Barta bounds for the 3pσ level of NaH¹¹⁺ at R = 1.5

An electron in ℝ³ has H = −½Δ − 11/r_A − 1/r_B in atomic units, with A and B fixed 1.5 apart. With ξ = (r_A+r_B)/1.5 and η = (r_B−r_A)/1.5, 3pσ is f(ξ)g(η), where f has one node and g has one node. We enclose its energy E without any integral.

Bounds are rounded outwards (lower ones down, upper ones up). Gaps come from the printed bounds.

For E = −(8/9)p², 2r_Ar_B(H−E) acts on fg as the sum of
X = −(ξ²−1)∂² − 2ξ∂ + p²(ξ²−1) − 18ξ and Y = −(1−η²)∂² + 2η∂ + p²(1−η²) − 15η.
X's second eigenvalue α and Y's second β grow with p and cancel at 3pσ, so α + β ≥ 0 at some p proves E ≥ −(8/9)p². Barta's inequality, applied between the nodes, keeps them within the ranges of Xf/f and Yg/g for trial functions with the right numbers of nodes. These ratios have poles unless Xf and Yg vanish at the nodes.

From below, take p = 2.874, t = (ξ−1)/(ξ+1) in [0,1), and f = (ξ+1)^(2.132) e^(−2.874ξ)h(t). Then Xf/f has the term (5.748×3.132 − 18)ξ ≥ 0.002736, and the rest is −14.3867 − 4.5454t − [t(1−t)²h″ + (1 − 9.232t − 3.264t²)h′]/h. Put h = (t−0.1061)exp(∫v dt) with v = ℓ + (t−0.1061)(−0.008), where ℓ ≈ 0.0959 has the least degree that makes Xf vanish at 0.1061. That makes the rest
−5.0584 − 0.0025t + 0.0224t² − 0.0146t³ + 0.0017t⁴ − (6×10⁻⁵)t⁵,
whose turning and end values are −5.0584 at t = 0, −5.0585 at 0.06 and −5.0515 at 1. Adding the ξ term's 0.002736, α ≥ −5.056.
Put g = (η−0.855)exp(∫v dη) with v = ℓ + (η−0.855)(−0.224 + 0.1η), where ℓ ≈ 3.1787 has the least degree that makes Yg vanish at 0.855. Then Yg/g = 8.2599 − 15η − 8.2599η² − (1−η²)(11.0491 − 1.8862η + 0.7698η² − 0.0619η³ + 0.01η⁴) + 2η(3.3703 − 0.3095η + 0.1η²) − (−7.8836 − 6.1575η + 0.448η² − 0.2η³), the last bracket coming from differentiating the factor (η−0.855). That is
5.0944 − 0.2158η + 0.9524η² − 1.4243η³ + 0.7598η⁴ − 0.0619η⁵ + 0.01η⁶,
whose turning and end values are 8.5187 at η = −1, 5.0789 at 0.17 and 5.1146 at 1. So β ≥ 5.078, α + β ≥ 0.022, and E ≥ −(8/9)(2.874)² ≥ −7.343. Here and below, coefficients are shown rounded, but each step and value uses the exact ones.

From above, take p = 2.85, and f = (ξ+1)^(2.157) e^(−2.85ξ)h(t). Then Xf/f has the term (5.7×3.157 − 18)ξ ≤ −0.0051, and the rest is −14.4519 − 4.6526t − [t(1−t)²h″ + (1 − 9.086t − 3.314t²)h′]/h. Put h = (t−0.1078)exp(∫v dt) with v = ℓ + (t−0.1078)(−0.01), where ℓ ≈ 0.1048 has the least degree that makes Xf vanish at 0.1078. That makes the rest
−5.2813 + 0.0485t + 0.0149t² − 0.0187t³ + 0.0023t⁴ − 0.0001t⁵,
which runs from −5.2813 at t = 0 to −5.2344 at 1. Adding the ξ term's −0.0051, α ≤ −5.239.
Put g = (η−0.855)exp(∫v dη) with v = ℓ + (η−0.855)(−0.567 + 0.644η), where ℓ ≈ 3.1787 has the least degree that makes Yg vanish at 0.855. Then Yg/g = 8.1225 − 15η − 8.1225η² − (1−η²)(12.3038 − 6.9008η + 5.9677η² − 1.4395η³ + 0.4147η⁴) + 2η(3.6635 − 1.1176η + 0.644η²) − (−8.5696 − 5.0695η + 1.134η² − 1.288η³)
= 4.3884 + 4.2974η − 5.1557η² − 2.8853η³ + 5.5530η⁴ − 1.4395η⁵ + 0.4147η⁶,
whose turning and end values are 5.2279 at η = −1, 1.3973 at −0.64, 5.2270 at 0.41, 4.9575 at 0.83 and 5.1729 at 1. So β ≤ 5.228, α + β ≤ −0.011, and E ≤ −(8/9)(2.85)² ≤ −7.22.

At p = 2.874, α's floor −5.056 becomes −12.35 with the node 0.1061 at 0.0961, −6.42 with the node 0.1061 at 0.1161 and −5.059 without the coefficient −0.008. At p = 2.874, β's floor 5.078 becomes −0.22 with the node 0.855 at 0.805, −8.02 with the node 0.855 at 0.905, 4.81 without the coefficient −0.224 and 4.98 without the coefficient 0.1. Without (ξ+1)^(2.132), Xf/f would fall like −12.252ξ and give no bound.

Tuning p, the nodes and the polynomials in the two exponents, of the listed degrees in t and η, gives these bounds on E. It starts from a fit to the finite-difference results below. The slack is how far the floors lie under α and β at the true p.
degrees | lower | upper | gap/(−E) | slack under α, β | time
1, 1 | −7.41 | −5.61 | 25% | 0.003, 0.2 | 0.2 s
1, 2 | −7.35 | −6.89 | 6.3% | 0.003, 0.05 | 0.1 s
2, 3 | −7.329 | −7.245 | 1.1% | 0.0002, 0.01 | 0.2 s
2, 4 | −7.325 | −7.301 | 0.33% | 0.0002, 0.004 | 0.2 s
3, 5 | −7.3235 | −7.3175 | 0.082% | <10⁻⁶, 0.002 | 0.2 s
4, 7 | −7.32291 | −7.32213 | 0.011% | <10⁻⁶, 0.0003 | 0.3 s
5, 9 | −7.32279 | −7.32264 | 0.0020% | <10⁻⁶, 0.0001 | 0.4 s

Finite differences, uncertified, give E ≈ −7.32274 and α = −β ≈ −5.089, with f vanishing at t ≈ 0.106 and g vanishing at η ≈ 0.855.